Density-matrix bounds for H₂CGeH as it twists about Ge–C, (5e, 5o)

The model geometry is C1, with these bond lengths in Å: Ge–C 1.90; C–H1 1.09; C–H2 1.09; Ge–H3 1.59. Angles: H1–C–Ge 121°, H2–C–Ge 123°, H3–Ge–C 97°. Dihedrals: H1–C–Ge–H3 42°, H2–C–Ge–H3 −156°. From there the two halves turn rigidly about Ge–C, until the dihedral H1–C–Ge–H3 is θ = 0°, 30°, 60°, 90°, 120°, 150° and 180°. At each point H is the Coulomb Hamiltonian of 5 electrons in the 5 natural orbitals of a doublet CASSCF/cc-pVDZ solution, with 18 inner orbitals kept full. This finite model is defined by its integrals in double precision, and its lower bounds say nothing about the continuum.

Orbitals at 30° (main atomic weights):
1: σ(Ge–C); C 2p 42%, Ge 4p 23%, C 2s 16%
2: on Ge; Ge 4p 44%, Ge 4s 36%
3: π(Ge–C); C 2p 57%, Ge 4p 34%
4: π*(Ge–C); Ge 4p 69%, C 2p 26%
5: σ*(Ge–C); Ge 4p 49%, C 2p 20%

E(θ) is H's lowest doublet eigenvalue, in millihartree (mEh) from −2114.845 hartree. The correlation energy will mean its depth below Φ, the high-spin determinant of these orbitals with most weight in that state. How do the lower bounds hold up along this path, and what do they prove about its shape?

Energy bounds are rounded outwards (lower ones down, upper ones up). The gaps and percentages that follow come from the printed numbers.

⟨H⟩ is linear in the one- and two-electron density matrices (the moments), so its minimum under conditions that every state obeys is a lower bound, here certified in interval arithmetic. The minimizing moments are called the optimum. With annihilators a, occupations n = a†a and their total N, ⟨B†B⟩ ≥ 0 for any linear combination B of monomials aa (D), a†a† (Q) or a†a (G). For aaa (T1) or a†aa (T2), the three-electron terms cancel in ⟨B†B + BB†⟩ ≥ 0. With S_z = S = 1/2, the sum rules are ⟨X(N↑ − 3)⟩ = ⟨X(N↓ − 2)⟩ = ⟨XS₊⟩ = 0 for X = 1 or a†a.

Full CI gives the trial state Ψ, which is numerically exact, so the gaps below are the lower bounds' own slack.
θ | natural occupations | weight of Φ | correlation energy | E ≤
0° | 1.98 1.94 1.00 0.06 0.02 | 0.96 | 34.0 | −48.510
30° | 1.98 1.89 1.00 0.11 0.03 | 0.91 | 52.0 | −52.113
60° | 1.98 1.89 1.00 0.11 0.02 | 0.90 | 51.6 | −49.133
90° | 1.98 1.93 1.00 0.07 0.02 | 0.95 | 34.0 | −39.441
120° | 1.98 1.91 1.00 0.09 0.02 | 0.93 | 40.8 | −42.831
150° | 1.98 1.89 1.00 0.11 0.03 | 0.91 | 53.0 | −51.672
180° | 1.98 1.92 1.00 0.08 0.02 | 0.94 | 39.3 | −50.442

Lower bounds, with each gap as a share of the correlation energy:
θ | DQ | DQG | DQG+T1 | DQG+T1+T2
0° | −142.0 (275%) | −51.45 (8.6%) | −48.731 (0.65%) | −48.514 (0.012%)
30° | −168.5 (224%) | −56.25 (8.0%) | −52.673 (1.1%) | −52.150 (0.071%)
60° | −157.7 (210%) | −52.93 (7.4%) | −49.603 (0.91%) | −49.166 (0.064%)
90° | −107.9 (201%) | −41.53 (6.1%) | −39.568 (0.37%) | −39.446 (0.015%)
120° | −133.3 (222%) | −45.95 (7.6%) | −43.106 (0.67%) | −42.849 (0.044%)
150° | −164.2 (212%) | −55.63 (7.5%) | −52.192 (0.98%) | −51.707 (0.066%)
180° | −153.5 (262%) | −53.98 (9.0%) | −50.808 (0.93%) | −50.455 (0.033%)
mean seconds | 0.05 | 0.1 | 0.2 | 1.2

Next is the DQG optimum, uncertified. An eigenvalue is the least value of a condition's mean square over B with coefficients of norm 1 (– if above −10⁻⁵).
θ | DQG gap | largest difference from Ψ's occupations | T1 eigenvalue | T2 eigenvalue | gap closed by T1
0° | 2.94 | 0.014 | −0.0050 | −0.0078 | 92%
30° | 4.137 | 0.015 | −0.0061 | −0.010 | 86%
60° | 3.797 | 0.010 | −0.0058 | −0.0086 | 88%
90° | 2.089 | 0.0072 | −0.0036 | −0.0051 | 94%
120° | 3.119 | 0.0088 | −0.0049 | −0.0074 | 91%
150° | 3.958 | 0.011 | −0.0060 | −0.0092 | 87%
180° | 3.538 | 0.015 | −0.0054 | −0.0081 | 90%

At 30°, where the DQG gap is largest in mEh, Ψ has the leading weights |22100⟩ 0.909, |21110⟩ 0.046, |20120⟩ 0.023 (digits are occupations of that point's natural orbitals, in order). The DQG optimum violates T1, for example on orbitals 1 [σ(Ge–C)], 3 [π(Ge–C)], 4 [π*(Ge–C)] and 5 [σ*(Ge–C)]. Take B₁ = a₅↓a₅↑a₃↑ and B₂ = a₅↑a₄↑a₁↓ (braces are anticommutators).
rounded mean of | Ψ | DQG
{B₁†, B₁} = n₃↑n₅↑n₅↓ + (1−n₃↑)(1−n₅↑)(1−n₅↓) = 1 − n₃↑ − n₅↑ − n₅↓ + n₃↑n₅↑ + n₃↑n₅↓ + n₅↑n₅↓ | 0.0396 | 0.0411
{B₂†, B₂} = n₁↓n₄↑n₅↑ + (1−n₁↓)(1−n₄↑)(1−n₅↑) | 0.0026 | 0.0000
{B₁†, B₂} = −[n₅↑ + (1−n₅↑)]a†₃↑a†₅↓a₄↑a₁↓ = −a†₃↑a†₅↓a₄↑a₁↓ | 0.0064 | 0.0073
In the last column B₂ has a mean square of about zero, which by Cauchy–Schwarz leaves no room for such a cross term. For B = B₁ − 4B₂, ⟨B†B + BB†⟩ = 0.0411 + 16×0.0000 − 8×0.0073 = −0.0173, against 0.0300 in Ψ. Alone, this 2×2 block gains next to nothing.

That optimum also violates T2, for example on orbitals 1 [σ(Ge–C)], 2 [on Ge], 3 [π(Ge–C)] and 5 [σ*(Ge–C)]. Take B₁ = a†₂↓a₅↓a₁↓ and B₂ = a†₃↑a₅↑a₁↓.
rounded mean of | Ψ | DQG
{B₁†, B₁} = n₁↓(1−n₂↓)n₅↓ + (1−n₁↓)n₂↓(1−n₅↓) = n₂↓ − n₁↓n₂↓ + n₁↓n₅↓ − n₂↓n₅↓ | 0.0059 | 0.0037
{B₂†, B₂} = n₁↓(1−n₃↑)n₅↑ + (1−n₁↓)n₃↑(1−n₅↑) | 0.0046 | 0.0006
{B₁†, B₂} = −[n₁↓ + (1−n₁↓)]a†₃↑a†₅↓a₅↑a₂↓ = −a†₃↑a†₅↓a₅↑a₂↓ | 0.0011 | 0.0020
In the last column the cross term's size exceeds the Cauchy–Schwarz limit √(0.0037×0.0006) = 0.0015. For B = B₁ − 2B₂, ⟨B†B + BB†⟩ = 0.0037 + 4×0.0006 − 4×0.0020 = −0.0019, against 0.0199 in Ψ. Alone, this 2×2 block gains next to nothing.

At 90°, Ψ has the leading weights |22100⟩ 0.949, |20120⟩ 0.030, |02102⟩ 0.0063. The DQG optimum violates T1, for example on orbitals 1 [σ(Ge–C)], 2 [on Ge] and 5 [σ*(Ge–C)]. Take B₁ = a₅↑a₂↑a₁↓ and B₂ = a₅↑a₁↓a₁↑.
rounded mean of | Ψ | DQG
{B₁†, B₁} = n₁↓n₂↑n₅↑ + (1−n₁↓)(1−n₂↑)(1−n₅↑) = 1 − n₁↓ − n₂↑ − n₅↑ + n₁↓n₂↑ + n₁↓n₅↑ + n₂↑n₅↑ | 0.0020 | 0.0007
{B₂†, B₂} = n₁↑n₁↓n₅↑ + (1−n₁↑)(1−n₁↓)(1−n₅↑) | 0.0012 | 0.0003
{B₁†, B₂} = −[n₁↓n₅↑ − (1−n₁↓)(1−n₅↑)]a†₂↑a₁↑ = (1 − n₁↓ − n₅↑)a†₂↑a₁↑ | −0.0013 | −0.0019
In the last column the cross term's size exceeds the Cauchy–Schwarz limit √(0.0007×0.0003) = 0.0005. For B = B₁ + B₂, ⟨B†B + BB†⟩ = 0.0007 + 0.0003 − 2×0.0019 = −0.0028, against 0.0006 in Ψ. Alone, this 2×2 block, the better of two tried, gives E ≥ −41.430, closing 4.8% of the gap.

At 180°, Ψ has the leading weights |22100⟩ 0.940, |20120⟩ 0.023, |21110⟩ 0.019. The DQG optimum violates T1, for example on orbitals 1 [σ(Ge–C)], 2 [on Ge], 3 [π(Ge–C)], 4 [π*(Ge–C)] and 5 [σ*(Ge–C)]. Take B₁ = a₅↓a₅↑a₄↑, B₂ = a₅↑a₃↑a₁↓ and B₃ = a₄↑a₂↓a₂↑, with {B₂†, B₃} = 0.
rounded mean of | Ψ | DQG
{B₁†, B₁} = n₄↑n₅↑n₅↓ + (1−n₄↑)(1−n₅↑)(1−n₅↓) = 1 − n₄↑ − n₅↑ − n₅↓ + n₄↑n₅↑ + n₄↑n₅↓ + n₅↑n₅↓ | 0.9433 | 0.9428
{B₂†, B₂} = n₁↓n₃↑n₅↑ + (1−n₁↓)(1−n₃↑)(1−n₅↑) | 0.0049 | 0.0042
{B₃†, B₃} = n₂↑n₂↓n₄↑ + (1−n₂↑)(1−n₂↓)(1−n₄↑) | 0.0049 | 0.0041
{B₁†, B₂} = −[n₅↑ + (1−n₅↑)]a†₄↑a†₅↓a₃↑a₁↓ = −a†₄↑a†₅↓a₃↑a₁↓ | −0.0411 | −0.0528
{B₁†, B₃} = [n₄↑ + (1−n₄↑)]a†₅↑a†₅↓a₂↓a₂↑ = a†₅↑a†₅↓a₂↓a₂↑ | −0.0309 | −0.0510
For B = B₁ + 7B₂ + 7B₃, the last column gives ⟨B†B + BB†⟩ = 0.9428 + 49×0.0042 + 49×0.0041 − 14×0.0528 − 14×0.0510 = −0.1037, against 0.4155 in Ψ. Alone, this 3×3 block, the better of two tried, gives E ≥ −53.93, closing 1.4% of the gap.

One point's lower bound and another's upper bound enclose E(90°) − E(30°), which the trial energies put at 12.672.
conditions | at least | at most | width over that
DQG | −41.53 − (−52.113) = 10.583 | −39.441 − (−56.25) = 16.809 | 49%
DQG+T1 | −39.568 − (−52.113) = 12.545 | −39.441 − (−52.673) = 13.232 | 5.4%
DQG+T1+T2 | −39.446 − (−52.113) = 12.667 | −39.441 − (−52.150) = 12.709 | 0.33%
DQG+T1+T2 proves that 30° is the lowest of these points in this orbital space, whereas DQG+T1 cannot rule out 150°.